Partition function of an Ising antiferromagnet on a 2×6 patch of the triangular lattice

Spins σ = ±1 on sites a to l have H = −ΣJσσ′ over 21 bonds.
J = −1: ab, ag, ah, bc, bh, bi, cd, ci, cj, de, dj, dk, ef, ek, el, fl, gh, hi, ij, jk, kl
Bound ln Z at kT = 1.

Bounds are rounded outwards (lower ones down, upper ones up), and the gaps between them come from the printed numbers.

As a trial state, keep only the tree ab, bc, cd, de, ef, fl, gh, hi, ij, jk, kl. Correlations multiply along it, with t = tanh(1) = 0.7616, so the other bonds' J⟨σσ⟩ are: ag via bcdeflkjih, t¹¹; ah via bcdeflkji, −t¹⁰; bh via cdeflkji, t⁹; bi via cdeflkj, −t⁸; ci via deflkj, t⁷; cj via deflk, −t⁶; dj via eflk, t⁵; dk via efl, −t⁴; ek via fl, t³; el via f, −t². Gibbs–Bogoliubov adds (−t² + t³ − t⁴ + t⁵ − t⁶ + t⁷ − t⁸ + t⁹ − t¹⁰ + t¹¹)/T to 12 ln 2 + 11 ln cosh(1), so ln Z ≥ 12.781. Retuning the tree's correlations gives 12.870, with fl moving most, to −0.64.

If a random tree contains each bond with probability ρ, then H is the mean of tree models with couplings J/ρ, and convexity bounds ln Z from above. With the two trees
ab, bi, cd, ci, dj, dk, el, fl, gh, hi, kl
ag, ah, bc, bh, cj, de, ef, ek, fl, ij, jk
equally likely, ln Z ≤ 12 ln 2 + 10 ln cosh(2) + ln cosh(1) ≤ 22.002. Over all 17,711 spanning trees, ρ is the effective resistance: 89/199 on cj; about 0.45 on ci, dj, bi, dk, bh, ek; about 0.47 on ah, el; about 0.55 on cd, ij, bc, jk, de, hi; about 0.56 on ab, kl; about 0.62 on ag, ef, fl, gh. The unrounded values give 21.958.

Any n sites can hold Σρ ≤ n − 1, and within that limit the best ρ evens out |J|/ρ. The densest part is the whole graph, with Σ|J| = 21 for eleven tree bonds. So ln Z ≤ 12 ln 2 + 11 ln cosh(21/11) ≤ 21.933, whatever the signs.

Splitting Z by the relative signs of some spins merges them into one, which feels the sum of their fields. Each line bounds one branch's ln Z with its own best ρ, after any constant ΣJσσ′/T among the merged spins.
c = j: field −b − 2d − 2i − k; −1 + 11 ln 2 + 10 ln cosh(2) ≤ 19.875
c = −j: field −b + k; 1 + 11 ln 2 + 8 ln cosh(7/4) + 2 ln cosh(1) ≤ 18.186
c = j = d: field −b − e − 2i − 2k; −3 + 10 ln 2 + 9 ln cosh(2) ≤ 15.857
c = j = −d: field −b + e − 2i; 1 + 10 ln 2 + 5 ln cosh(2) + 3 ln cosh(5/3) + ln cosh(1) ≤ 18.016
c = −j = d: field −b − e; 1 + 10 ln 2 + 4 ln cosh(7/4) + 3 ln cosh(5/3) + 2 ln cosh(1) ≤ 16.172
c = −j = −d: field −b + e + 2k; 1 + 10 ln 2 + 4 ln cosh(2) + 4 ln cosh(7/4) + ln cosh(1) ≤ 18.012
c = j = d = i: field −2b − e − h − 2k; −5 + 9 ln 2 + 8 ln cosh(2) ≤ 11.839
c = j = d = −i: field −e + h − 2k; −1 + 9 ln 2 + 4 ln cosh(2) + 3 ln cosh(5/3) + ln cosh(1) ≤ 13.998
c = j = −d = i: field −2b + e − h; −1 + 9 ln 2 + 4 ln cosh(2) + 3 ln cosh(5/3) + ln cosh(1) ≤ 13.998
c = j = −d = −i: field e + h; 3 + 9 ln 2 + 6 ln cosh(5/3) + 2 ln cosh(1) ≤ 16.158
c = −j = d = i: field −2b − e − h; 1 + 9 ln 2 + 4 ln cosh(2) + 3 ln cosh(5/3) + ln cosh(1) ≤ 15.998
c = −j = d = −i: field −e + h; 1 + 9 ln 2 + 6 ln cosh(5/3) + 2 ln cosh(1) ≤ 14.158
c = −j = −d = i: field −2b + e − h + 2k; 1 + 9 ln 2 + 8 ln cosh(2) ≤ 17.839
c = −j = −d = −i: field e + h + 2k; 1 + 9 ln 2 + 4 ln cosh(2) + 3 ln cosh(5/3) + ln cosh(1) ≤ 15.998
The table sums Z over these branches and those of further splits, giving each its own retuned tree for the lower bound. The spins are picked greedily for the upper bound, in an untimed search. Gaps are relative to ln Z − 12 ln 2, which by enumeration is 5.376.
spins merged | ln Z ≥ | ln Z ≤ | gap | time
cj | 13.097 | 20.045 | 129% | 0.1 s
cjd | 13.216 | 18.836 | 105% | 0.2 s
cjdi | 13.302 | 18.293 | 93% | 0.3 s
cjdib | 13.347 | 17.308 | 74% | 0.5 s
cjdibk | 13.443 | 16.607 | 59% | 0.8 s
cjdibke | 13.553 | 15.734 | 41% | 1 s
cjdibkeh | 13.662 | 14.978 | 24% | 2 s

Of ten rings of 3 bonds, all are frustrated; of nine rings of 4 bonds, none is frustrated. Enumeration gives the levels −11 (×2), −9 (×52), −7 (×230), −5 (×510), … and ln Z = 13.694. Bethe's choice ρ = 1 gives 17.427, which the bounds already show to be too high. At other temperatures, without branching, ln Z is bounded as follows.
T | tree ≥ | exact | reweighted ≤
4 | 8.64 | 8.85 | 9.53
2 | 9.58 | 10.08 | 12.72
1/2 | 22.82 | 23.11 | 42.70
1/4 | 44.69 | 44.70 | 84.70